Handy–Bessis bounds for the well exp(3x) − 10 exp(2x) − 2 exp(−x) + exp(−2x) + exp(−3x)

A particle on the whole line has H = p² + V, with V = exp(3x) − 10 exp(2x) − 2 exp(−x) + exp(−2x) + exp(−3x) and ħ = 2m = 1. Bound the lowest level, E₀.

Bounds, including derived ones, are rounded outwards (lower ones down, upper ones up). Widths and widening factors come from the printed numbers.

In z = eˣ the potential is z³ − 10z² − 2z⁻¹ + z⁻² + z⁻³, and a prime is d/dx = z d/dz. The lowest state has no node, so μₜ = ∫zᵗψ dx are the moments of a positive measure. For a test function h, (H − E)h = R with
  R = −h″ + (z³ − 10z² − 2z⁻¹ + z⁻² + z⁻³ − E)h.
At E = E₀, ∫Rψ dx = 0. Taking h = zᵗ for any integer t gives
  μₜ₊₃ − 10μₜ₊₂ − [t² + E]μₜ − 2μₜ₋₁ + μₜ₋₂ + μₜ₋₃ = 0
With μ₀ = 1, in terms of E, μ₁, μ₋₁, μ₂, μ₋₂ and μ₃,
  μ₋₃ = E + 2μ₋₁ + 10μ₂ − μ₋₂ − μ₃
  μ₋₄ = −E + 10μ₁ − μ₋₁ + Eμ₋₁ − 11μ₂ + 3μ₋₂ + μ₃
  μ₄ = 2 + μ₁ + Eμ₁ − μ₋₁ − μ₋₂ + 10μ₃
  μ₋₅ = 10 + 3E − 11μ₁ + 5μ₋₁ − Eμ₋₁ + 31μ₂ − μ₋₂ + Eμ₋₂ − 3μ₃

Their Hankel matrix must be positive, also when weighted by z. Where that fails, some h has R > 0, which the integral above forbids at E₀. At E = −140,
  h = z² − 30z + 314.6 − 1330z⁻¹ + 2000z⁻²
  h″ = 4z² − 30z − 1330z⁻¹ + 8000z⁻²
  R = z⁵ − 40z⁴ + 614.6z³ − 4340z² + 11128z + 24105 − 185528.2z⁻¹ + 274944.6z⁻² − 5015.4z⁻³ + 670z⁻⁴ + 2000z⁻⁵
R is positive for z > 0, with minimum 3.4 at z ≈ 6.63. As h > 0 too, the local energy E + R/h exceeds E, and E₀ > −140 (Barta).
At E = −135,
  h = z⁴ + 10000z³ − 290000z² + 3130000z − 15240500 + 30400000z⁻¹ + 5000000z⁻² − 100000000z⁻³ + 100000000z⁻⁴
  h″ = 16z⁴ + 90000z³ − 1160000z² + 3130000z + 30400000z⁻¹ + 20000000z⁻² − 900000000z⁻³ + 1600000000z⁻⁴
  R = z⁷ + 9990z⁶ − 390000z⁵ + 6030119z⁴ − 45280502z³ + 144795001z² + 121010001z − 2214007500 + 5206921000z⁻¹ − 417910500z⁻² − 12594840500z⁻³ + 12135400000z⁻⁴ − 295000000z⁻⁵ + 100000000z⁻⁷
R is positive for z > 0, with minimum 1500 at z ≈ 6.43. Also h > 0, so E₀ > −135.
At E = −120,
  h = z⁴ − 44z³ + 796z² − 7695z + 43570.8 − 149860z⁻¹ + 312000z⁻² − 370000z⁻³ + 200000z⁻⁴
  h″ = 16z⁴ − 396z³ + 3184z² − 7695z − 149860z⁻¹ + 1248000z⁻² − 3330000z⁻³ + 3200000z⁻⁴
  R = z⁷ − 54z⁶ + 1236z⁵ − 15551z⁴ + 115634.8z³ − 493143z² + 893260z + 1754638 − 14027380.6z⁻¹ + 34527595.8z⁻² − 41800289.2z⁻³ + 21702140z⁻⁴ − 458000z⁻⁵ − 170000z⁻⁶ + 200000z⁻⁷
R is positive for z > 0, with minimum 4.7 at z ≈ 7.69. Here h changes sign at z ≈ 4.15 and 8.93. Kept only where h < 0, so that hR < 0, the test function is a trial state of energy below E, so E₀ < −120.
The table has the best bounds found as more moments are used, each with an exactly checked h. Diagonalization guides the search for E. The interval's width is relative to the first excitation energy, E₁ − E₀ ≈ 36.4.

moments | matrix size | E₀ | width | seconds
z⁻³ to z³ | 4 | ≥ −149 | — | 0.02
z⁻⁴ to z⁴ | 5 | ≥ −149 | — | 0.03
z⁻⁵ to z⁵ | 6 | ≥ −137 | — | 0.03
z⁻⁶ to z⁶ | 7 | [−136, −103] | 0.91 | 0.05
z⁻⁷ to z⁷ | 8 | [−133.1, −123.1] | 0.27 | 0.05
z⁻⁸ to z⁸ | 9 | [−129.5, −123.3] | 0.17 | 0.07
z⁻¹⁰ to z¹⁰ | 11 | [−129.0, −127.4] | 0.044 | 0.1
z⁻¹² to z¹² | 13 | [−128.30, −127.89] | 0.011 | 0.2
z⁻¹⁴ to z¹⁴ | 15 | [−128.116, −128.00] | 0.0032 | 0.3
z⁻¹⁶ to z¹⁶ | 17 | [−128.108, −128.071] | 0.0010 | 0.4

With moments from z⁻¹⁰ to z¹⁰: leaving out the matrix weighted by z widens the interval to [−130.1, −126.3], by a factor of 2.4.

E₀ is concave in the coefficient of z⁻¹ in V, with slope ⟨z⁻¹⟩. The same method gives E₀ ≥ −128.205 at −2.6 and E₀ ≥ −128.011 at −1.4. The chords to E₀ ≤ −128.071 at −2 put ⟨z⁻¹⟩ in [0.10, 0.23], and diagonalization gives 0.16.

Let E* be the lowest level for V = exp(3x) − 10 exp(2x) − exp(−x) + exp(−2x) + exp(−3x). With test functions h,
  R = −h″ + (z³ − 10z² − z⁻¹ + z⁻² + z⁻³ − E)h
  μₜ₊₃ − 10μₜ₊₂ − [t² + E]μₜ − μₜ₋₁ + μₜ₋₂ + μₜ₋₃ = 0
  μ₋₃ = E + μ₋₁ + 10μ₂ − μ₋₂ − μ₃
  μ₋₄ = −E + 10μ₁ + Eμ₋₁ − 11μ₂ + 2μ₋₂ + μ₃
  μ₄ = 1 + μ₁ + Eμ₁ − μ₋₁ − μ₋₂ + 10μ₃
At E = −140,
  h = z² − 30z + 314.6 − 1330z⁻¹ + 2000z⁻²
  h″ = 4z² − 30z − 1330z⁻¹ + 8000z⁻²
  R = z⁵ − 40z⁴ + 614.6z³ − 4340z² + 11129z + 24075 − 185213.6z⁻¹ + 273614.6z⁻² − 3015.4z⁻³ + 670z⁻⁴ + 2000z⁻⁵
R is positive for z > 0, with minimum 4.1 at z ≈ 6.63. Also h > 0, so E* > −140.
At E = −90,
  h = z³ − 50z² + 936z − 8110 + 33700z⁻¹ − 66000z⁻² + 50000z⁻³
  h″ = 9z³ − 200z² + 936z + 33700z⁻¹ − 264000z⁻² + 450000z⁻³
  R = z⁶ − 60z⁵ + 1436z⁴ − 17389z³ + 110499z² − 319645z − 20885 + 2508296z⁻¹ − 5716874z⁻² + 4141590z⁻³ − 82300z⁻⁴ − 16000z⁻⁵ + 50000z⁻⁶
R is positive for z > 0, with minimum 34 at z ≈ 9.00. Here h changes sign at z ≈ 3.57 and 9.43, so E* < −90.
Moments from z⁻¹⁶ to z¹⁶ put E* in [−127.946, −127.909], and E* − E₀ in [0.125, 0.199].